Testing a local energy checked on a grid for a sextic single well

(a) A particle on the line has H = −d²/dx² + V with V = 9x⁶ − x⁴/2 − x³/4 − x/4 (ħ²/2m = 1). E₀ is its lowest energy. Let C be the least value of Hξ/ξ at x = −2, −1, 0, 1 and 2, where ξ > 0 has −ξ′/ξ = 41x/12 − 23x³/12. Prove or refute the claim E₀ ≥ C.
(b) As in (a), with V = 9x⁶ − x⁴/2 − x³/2 − x/4 and −ξ′/ξ = 10x/3 − 11x³/6.
(c) As in (a), with V = 9x⁶ − x⁴/2 − 2x³ − x/4 and −ξ′/ξ = 17x/6 − 4x³/3.

Bounds are rounded outwards (lower ones down, upper ones up), and in the proof C is rounded towards E₀. Gaps and percentages come from the rounded numbers as printed.

(a) The local energy is 9x⁶ − x⁴/2 − x³/4 − x/4 + (41/12 − 23x²/4) − (529x⁶/144 − 943x⁴/72 + 1681x²/144) = 767x⁶/144 + 907x⁴/72 − x³/4 − 2509x²/144 − x/4 + 41/12, with the values
  x = −2: 3068/9 + 1814/9 + 2 − 2509/36 + 1/2 + 41/12 = 1436/3
  x = −1: 767/144 + 907/72 + 1/4 − 2509/144 + 1/4 + 41/12 = 53/12
  x = 0: 41/12
  x = 1: 767/144 + 907/72 − 1/4 − 2509/144 − 1/4 + 41/12 = 41/12
  x = 2: 3068/9 + 1814/9 − 2 − 2509/36 − 1/2 + 41/12 = 1421/3
so C = 41/12 > 3.416. But at x = 1/2 it is 767/9216 + 907/1152 − 1/32 − 2509/576 − 1/8 + 41/12 = −691/3072, which is lower, so Barta's inequality with ξ does not give C.

Take ψ = φ = e^(−3x²/2), so that ψ′/φ = −3x. Averaging over the normalized φ², x is Gaussian with mean 0 and variance 1/6, so ⟨x⟩ = 0, ⟨x²⟩ = 1/6, ⟨x³⟩ = 0, ⟨x⁴⟩ = 1/12 and ⟨x⁶⟩ = 5/72. Then
  kinetic = ⟨9x²⟩ = 3/2
  potential = ⟨9x⁶ − x⁴/2 − x³/4 − x/4⟩ = 5/8 − 1/24 = 7/12
and E₀ ≤ 3/2 + 7/12 = 25/12 < 2.084. That is less than C, so the claim is false.

A valid lower bound. For real W(x), integrating ‖ψ′ + Wψ‖² by parts gives H = A†A + U, with A = d/dx + W and U = V + W′ − W². As A†A ≥ 0, E₀ ≥ inf U, and a number lies under U if the difference can be written with no negative term. With W = kx³ + bx + a, U = (9 − k²)x⁶ − (2bk + 1/2)x⁴ − (2ak + 1/4)x³ + (3k − b²)x² − (2ab + 1/4)x + b − a², and inf U is largest near a = −0.0705, b = 1.81 and k = 1.70. For W = 17x³/10 + 9x/5 − 7/100,
  W′ = 51x²/10 + 9/5 and W² = 289x⁶/100 + 153x⁴/25 − 119x³/500 + 81x²/25 − 63x/250 + 49/10000
  U = 611x⁶/100 − 331x⁴/50 − 3x³/250 + 93x²/50 + x/500 + 17951/10000
  U − 359/200 = (1/100)(x + 1/10)² + (611/100)x²(x² − 11/20)² + (12/575)x²(x − 23/80)² + 1843x⁴/23000 ≥ 0
so E₀ ≥ 359/200 = 1.795.

So 1.795 ≤ E₀ ≤ 2.084, a gap of 14% of the zero-point energy (2.03). Numerically (uncertified) E₀ ≈ 1.9372. On the same scale the lower bound misses it by 7.0%, and the upper by 7.2%. C ≈ 3.4167 lies above the numerical E₀ by 73% of that scale.

(b) The local energy is 9x⁶ − x⁴/2 − x³/2 − x/4 + (10/3 − 11x²/2) − (121x⁶/36 − 110x⁴/9 + 100x²/9) = 203x⁶/36 + 211x⁴/18 − x³/2 − 299x²/18 − x/4 + 10/3, with the values
  x = −2: 3248/9 + 1688/9 + 4 − 598/9 + 1/2 + 10/3 = 2939/6
  x = −1: 203/36 + 211/18 + 1/2 − 299/18 + 1/4 + 10/3 = 29/6
  x = 0: 10/3
  x = 1: 203/36 + 211/18 − 1/2 − 299/18 − 1/4 + 10/3 = 10/3
  x = 2: 3248/9 + 1688/9 − 4 − 598/9 − 1/2 + 10/3 = 2885/6
so C = 10/3 > 3.33. But at x = 1/2 it is 203/2304 + 211/288 − 1/16 − 299/72 − 1/8 + 10/3 = −143/768, which is lower, so Barta's inequality with ξ does not give C.

Take ψ = φ = e^(−3x²/2), so that ψ′/φ = −3x. Averaging over the normalized φ², x is Gaussian with mean 0 and variance 1/6, so ⟨x⟩ = 0, ⟨x²⟩ = 1/6, ⟨x³⟩ = 0, ⟨x⁴⟩ = 1/12 and ⟨x⁶⟩ = 5/72. Then
  kinetic = ⟨9x²⟩ = 3/2
  potential = ⟨9x⁶ − x⁴/2 − x³/2 − x/4⟩ = 5/8 − 1/24 = 7/12
and E₀ ≤ 3/2 + 7/12 = 25/12 < 2.09. That is less than C, so the claim is false.

A valid lower bound. With W = bx³ + ax, U = (9 − b²)x⁶ − (2ab + 1/2)x⁴ − x³/2 + (3b − a²)x² − x/4 + a, and inf U is largest near a = 1.68 and b = 1.78. For W = 11x³/6 + 5x/3,
  W′ = 11x²/2 + 5/3 and W² = 121x⁶/36 + 55x⁴/9 + 25x²/9
  U = 203x⁶/36 − 119x⁴/18 − x³/2 + 49x²/18 − x/4 + 5/3
  U − 13/8 = (3/8)(x − 1/3)² + (203/36)x²(x² − 5/8)² + (7/16)x²(x − 4/7)² + 3x²/1792 ≥ 0
so E₀ ≥ 13/8 > 1.62.

So 1.62 ≤ E₀ ≤ 2.09, a gap of 23% of the zero-point energy (2.04). Numerically (uncertified) E₀ ≈ 1.934. On the same scale the lower bound misses it by 15%, and the upper by 7.6%. C ≈ 3.333 lies above the numerical E₀ by 69% of that scale.

(c) The local energy is 9x⁶ − x⁴/2 − 2x³ − x/4 + (17/6 − 4x²) − (16x⁶/9 − 68x⁴/9 + 289x²/36) = 65x⁶/9 + 127x⁴/18 − 2x³ − 433x²/36 − x/4 + 17/6, with the values
  x = −2: 4160/9 + 1016/9 + 16 − 433/9 + 1/2 + 17/6 = 1639/3
  x = −1: 65/9 + 127/18 + 2 − 433/36 + 1/4 + 17/6 = 22/3
  x = 0: 17/6
  x = 1: 65/9 + 127/18 − 2 − 433/36 − 1/4 + 17/6 = 17/6
  x = 2: 4160/9 + 1016/9 − 16 − 433/9 − 1/2 + 17/6 = 1540/3
so C = 17/6 > 2.83. But at x = 1/2 it is 65/576 + 127/288 − 1/4 − 433/144 − 1/8 + 17/6 = 1/192, which is lower, so Barta's inequality with ξ does not give C.

Take ψ = φ = e^(−3x²/2), so that ψ′/φ = −3x. Averaging over the normalized φ², x is Gaussian with mean 0 and variance 1/6, so ⟨x⟩ = 0, ⟨x²⟩ = 1/6, ⟨x³⟩ = 0, ⟨x⁴⟩ = 1/12 and ⟨x⁶⟩ = 5/72. Then
  kinetic = ⟨9x²⟩ = 3/2
  potential = ⟨9x⁶ − x⁴/2 − 2x³ − x/4⟩ = 5/8 − 1/24 = 7/12
and E₀ ≤ 3/2 + 7/12 = 25/12 < 2.09. That is less than C, so the claim is false.

A valid lower bound. With W = bx³ + ax, U = (9 − b²)x⁶ − (2ab + 1/2)x⁴ − 2x³ + (3b − a²)x² − x/4 + a, and inf U is largest near a = 1.46 and b = 1.80. For W = 7x³/4 + 3x/2,
  W′ = 21x²/4 + 3/2 and W² = 49x⁶/16 + 21x⁴/4 + 9x²/4
  U = 95x⁶/16 − 23x⁴/4 − 2x³ + 3x² − x/4 + 3/2
  U − 11/8 = 95x⁶/16 − 23x⁴/4 − 2x³ + 3x² − x/4 + 1/8 = (1/8)(x − 1)² + (95/16)x²(x² − 3/5)² + (11/8)x²(x − 8/11)² + 9x²/880 ≥ 0
so E₀ ≥ 11/8 > 1.37.

So 1.37 ≤ E₀ ≤ 2.09, a gap of 33% of the zero-point energy (2.17). Numerically (uncertified) E₀ ≈ 1.895. On the same scale the lower bound misses it by 24%, and the upper by 9.0%. C ≈ 2.833 lies above the numerical E₀ by 43% of that scale.